A quantum dot of 17 unit cubes in three layers

Layer 1:
· · · · ·
· A B · ·
· C · · ·

Layer 2:
· D E F ·
· G H I J
K L M · ·

Layer 3:
· N · · ·
· O P Q ·
· · · · ·

Layers are stacked along z, with x to the right and y up the page. Bound the lowest eigenvalue λ of the continuum −∇² in the union of A to Q, with ψ = 0 on its surface. Is the seven-point finite-difference eigenvalue a bound here?

Bounds are rounded outwards (lower ones down, upper ones up). Gaps come from the printed bounds.

Enlarging the dot lowers λ, so the enclosing 5×3×3 box gives λ ≥ π²(1/25 + 1/9 + 1/9) ≥ 2.588. The ball of the same volume 17, with a radius just under 1.5951, lies lower too (Faber–Krahn), so λ ≥ π²/1.5951² ≥ 3.879. Along a wall-to-wall chord of length ℓ, the kinetic energy is at least π²/ℓ² per unit probability. Summed over the axis-parallel chords through a point, 1/ℓ² is 1/16 + 1/9 + 1/9 = 41/144 in G and H; 1/9 + 1/9 + 1/4 = 17/36 in D, L and O; 1/16 + 1/4 + 1/4 = 9/16 in I; 1/9 + 1/4 + 1/4 = 11/18 in A; 1/9 + 1/9 + 1 = 11/9 in E, M and P; 1/9 + 1/4 + 1 = 49/36 in B, F and Q; and no less in C, J, K and N. So λ ≥ 41π²/144 ≥ 2.810.

A plane section, which costs at least its own lowest level (certified separately), can replace two of the chords. Each cube then pays for its section and for the chord normal to it.

normal | sections and their lower bounds | a cheapest cube | λ ≥
x | ACDGLNO 3.68; BEHMP 6.55; FIQ 9.58; J, K 19.73 | G: 3.68 + π²/16 | 4.29
y | ABGHIJOPQ 2.69; CKLM 8.10; DEFN 9.35 | G: 2.69 + π²/9 | 3.78
z | DEFGHIJKLM 2.65; NOPQ 9.35; ABC 9.58 | G: 2.65 + π²/9 | 3.74

The inscribed 2×1×3 box ABGHOP gives λ ≤ 49π²/36 ≤ 13.44. A better trial state mixes the normalized ground states of four boxes, each extended by zero: u₁ on ABGHOP (2×1×3, level 13.44), u₂ on DEGHLM (2×3×1, level 13.44), u₃ on ACGL (1×2×2, level 14.81) and u₄ on DGNO (1×2×2, level 14.81). Where they overlap, (∫uᵢuⱼ, ∫∇uᵢ·∇uⱼ) is (0.512, 2.40) for u₁u₂; (0.291, 1.77) for u₁u₃, u₁u₄, u₂u₃ and u₂u₄; (0.101, 0.500) for u₃u₄. These are rounded to the safe side, and ψ = 2u₁ + 2u₂ + u₃ + u₄ has ∫ψ² ≥ 18.954 and ∫|∇ψ|² ≤ 185.66, so λ ≤ 9.796.

Hersch's method gives each shared face its own number p, and adds p∫ψ² over that face to the energy on one side and −p∫ψ² on the other, which changes nothing in total. Each cube then separates into intervals with these Robin coefficients at their ends (∞ at walls), and λ is at least the lowest cube's level. The table gives each interval's two coefficients and its ground state, with rounded constants and coordinates measured within the cube, and adds up the exact levels, each rounded down.

cube | x ends: ground state | y | z | level ≥
A | (∞, 0.5): sin(1.84x) | (1.3, ∞): sin(2.12(1−y)) | (∞, −1.3): sinh(0.978z) | 3.37 + 4.49 − 0.96 = 6.90
B | (−0.5, ∞): sin(1.17(1−x)) | (∞, ∞): sin(πy) | (∞, −2.1): sinh(2.03z) | 1.35 + 9.86 − 4.12 = 7.09
C | (∞, ∞): sin(πx) | (∞, −1.3): sinh(0.978y) | (∞, −1.6): sinh(1.43z) | 9.86 − 0.96 − 2.04 = 6.86
D | (∞, 0.4): sin(1.79x) | (−1.3, ∞): sinh(0.978(1−y)) | (∞, 1.4): sin(2.15z) | 3.20 − 0.96 + 4.61 = 6.85
E | (−0.4, 1): sin(0.408(1−x) + 0.39) | (−1.9, ∞): sinh(1.80(1−y)) | (∞, ∞): sin(πz) | 0.16 − 3.24 + 9.86 = 6.78
F | (−1, ∞): (1−x) | (−1.8, ∞): sinh(1.68(1−y)) | (∞, ∞): sin(πz) | −2.82 + 9.86 = 7.04
G | (∞, 0.1): sin(1.63x) | (1.1, 1.3): cos(1.41y − 0.66) | (1.3, 1.4): cos(1.48z − 0.72) | 2.66 + 1.98 + 2.18 = 6.82
H | (−0.1, 1.8): sin(0.973(1−x) + 0.50) | (2.1, 1.9): cos(1.72y − 0.88) | (2.1, 1.8): cos(1.70z − 0.89) | 0.94 + 2.95 + 2.89 = 6.78
I | (−1.8, 3.6): sinh(1.76(1−x) + 0.54) | (∞, 1.8): sin(2.25y) | (∞, 1.8): sin(2.25z) | −3.12 + 5.04 + 5.04 = 6.96
J | (−3.6, ∞): sinh(3.59(1−x)) | (∞, ∞): sin(πy) | (∞, ∞): sin(πz) | −12.93 + 9.86 + 9.86 = 6.79
K | (∞, −3.6): sinh(3.59x) | (∞, ∞): sin(πy) | (∞, ∞): sin(πz) | −12.93 + 9.86 + 9.86 = 6.79
L | (3.6, 0.5): sin(1.50x + 0.39) | (∞, −1.1): sinh(0.553y) | (1.6, ∞): sin(2.20(1−z)) | 2.24 − 0.31 + 4.83 = 6.76
M | (−0.5, ∞): sin(1.17(1−x)) | (∞, −2.1): sinh(2.03y) | (∞, ∞): sin(πz) | 1.35 − 4.12 + 9.86 = 7.09
N | (∞, ∞): sin(πx) | (−1.5, ∞): sinh(1.29(1−y)) | (−1.4, ∞): sinh(1.14(1−z)) | 9.86 − 1.66 − 1.31 = 6.89
O | (∞, 0.5): sin(1.84x) | (∞, 1.5): sin(2.17y) | (−1.4, ∞): sinh(1.14(1−z)) | 3.37 + 4.72 − 1.31 = 6.78
P | (−0.5, 1): 1 + 1.00(1−x) | (∞, ∞): sin(πy) | (−1.8, ∞): sinh(1.68(1−z)) | 9.86 − 2.82 = 7.04
Q | (−1, ∞): (1−x) | (∞, ∞): sin(πy) | (−1.8, ∞): sinh(1.68(1−z)) | 9.86 − 2.82 = 7.04

Hence λ ≥ 6.76, set by L, which beats the planes' 4.29. Subdividing tightens this. Each row below uses the optimal p on its grid for the lower bound, and Rayleigh–Ritz with piecewise triquadratic functions for the upper one. Graded parts grow as 1:3:5 from both ends.

parts per side | numbers p | functions | lower | upper | gap/upper | time
1 | 24 | 49 | 6.86 | 8.07 | 15% | 10 ms
2 equal | 300 | 699 | 7.06 | 7.91 | 11% | 60 ms
4 equal | 2832 | 7063 | 7.38 | 7.82 | 5.6% | 0.6 s
4 graded | 2832 | 7063 | 7.50 | 7.79 | 3.7% | 0.6 s
6 graded | 10044 | 25619 | 7.61 | 7.77 | 2.1% | 6.4 s

On a box, the seven-point Laplacian always underestimates λ. On this region it gives, in floating point:

spacing | inner points | eigenvalue | verdict
1/2 | 49 | 8.44 | too high
1/3 | 248 | 8.33 | too high
1/4 | 699 | 8.20 | too high
1/6 | 2765 | 8.04 | too high
1/8 | 7063 | 7.96 | too high

So it is not a lower bound here.